Anisotropic two-mode Rabi model: lowest level of a sector

A doublet (σz = ±1, σ₊ = σ₋† = |↑⟩⟨↓|) couples to untruncated oscillators a and b. In units of a's quantum,
H = a†a + 1.25b†b + 1.5σz + 0.1(abσ₊ + a†b†σ₋) + 0.3(a†b†σ₊ + abσ₋).
Enclose the lowest energy E among the states that H connects to |0,0,↓⟩ (no quanta in a, none in b).

Bounds are rounded outwards (lower ones down, upper ones up). Gaps, misses and percentage errors come from the printed numbers.

abσ₊ annihilates |0,0,↓⟩, and a†b†σ₊ and a†b†σ₋ alternately generate |0,0,↓⟩, |1,1,↑⟩, |2,2,↓⟩, |3,3,↑⟩, |4,4,↓⟩, …. In this chain d(n) = ⟨n|H|n⟩ and β(n) = ⟨n−1|H|n⟩², counting sites from 0.
|2j,2j,↓⟩: d(2j) = 2j + 1.25(2j) − 1.5 = 4.5j − 1.5, β(2j) = 0.01(2j)².
|2j+1,2j+1,↑⟩: d(2j+1) = (2j+1) + 1.25(2j+1) + 1.5 = 4.5j + 3.75, β(2j+1) = 0.09(2j+1)².
Thus d = −1.5, 3.75, 3, 8.25, 7.5, 12.75, 12, 17.25, … and β = 0, 0.09, 0.04, 0.81, 0.16, 2.25, 0.36, 4.41, ….

For any weight q > 0, a link can lower the energy by at most qψ(n)² + (β/q)ψ(n−1)², by a completed square. So H ≥ diag R, with R(n) = d(n) − q(n) − β(n+1)/q(n+1) and q(0) = 0. The weights q(2j) = 2(2j) and q(2j+1) = 2(2j+1) give
R(2j) = 4.5j − 1.5 − 2(2j) − 0.045(2j+1) = 0.41j − 1.545,
R(2j+1) = 4.5j + 3.75 − 2(2j+1) − 0.005(2j+2) = 0.49j + 1.74.
So R = −1.545, 1.74, −1.135, 2.23, −0.725, … and E ≥ R(0) = −1.545.

Now keep sites 0 to 3 exact. Beyond site 3, R(n) ≥ R(4) = −0.725 ≥ x = −1.5173, so there the pivots of H − x, eliminated inwards by p(n) = d(n) − x − β(n+1)/p(n+1), are at least q(n). From q(4) = 8, rounding down:
p(3): 9.7673 − 0.16/8 → 9.7473
p(2): 4.5173 − 0.81/9.7473 → 4.4342
p(1): 5.2673 − 0.04/4.4342 → 5.2582
p(0): 0.0173 − 0.09/5.2582 → 0.0001
All are positive, so E ≥ −1.5173. The state ψ = (50, −3) has Σψ² = 2509 and Σdψ² = −3750 + 33.75 = −3716.25, and the links subtract 2(150√0.09) ≥ 90, so ⟨H⟩ ≤ (−3716.25 − 90)/2509 ≤ −1.517.

The coupling lowers the level by S = d(0) − E ≈ 0.0171. Each row is a separate certificate, whose pivots keep more digits than the worked ones.
last site kept | lower (pivots) | upper (chain cut there) | gap/S | time
1 | −1.517120 | −1.517087 | 0.0019 | 3 ms
2 | −1.51711682 | −1.51711592 | 5.3e-5 | 3 ms
3 | −1.5171164643 | −1.5171164631 | 7.0e-8 | 3 ms

The bound −1.545 misses by 163% of S, of which 38% is ⟨R⟩ − R(0) and 62% the dropped squares. Uncertified, ⟨a†a⟩ ≈ 0.00326, ⟨b†b⟩ ≈ 0.00326 and ⟨σz⟩ ≈ −0.994.

Second-order perturbation theory about site 0 gives −1.5 − 0.09/5.25 ≈ −1.5171429, which is too low by 0.15% of S. Fourth order adds (0.09/5.25²)(0.09/5.25 − 0.04/4.5) ≈ 0.0000270, and the sum, −1.5171159, is too high by 0.0033% of S. Without the odd links (rotating-wave approximation) the lowest level is the unpaired |0,0,↓⟩, at −1.5, which is too high by 100% of S.

With the couplings scaled by λ, new round weights, and the miss and S taken from each row's upper bound:
λ | bound from the least R | E | its miss/S
0.25 | −1.50375 | [−1.50108, −1.50107] | 250%
0.5 | −1.51125 | [−1.50429, −1.50428] | 163%
1.5 | −1.6350 | [−1.5385, −1.5384] | 252%
2 | −1.6800 | [−1.5682, −1.5681] | 164%
3 | −1.905 | [−1.653, −1.652] | 166%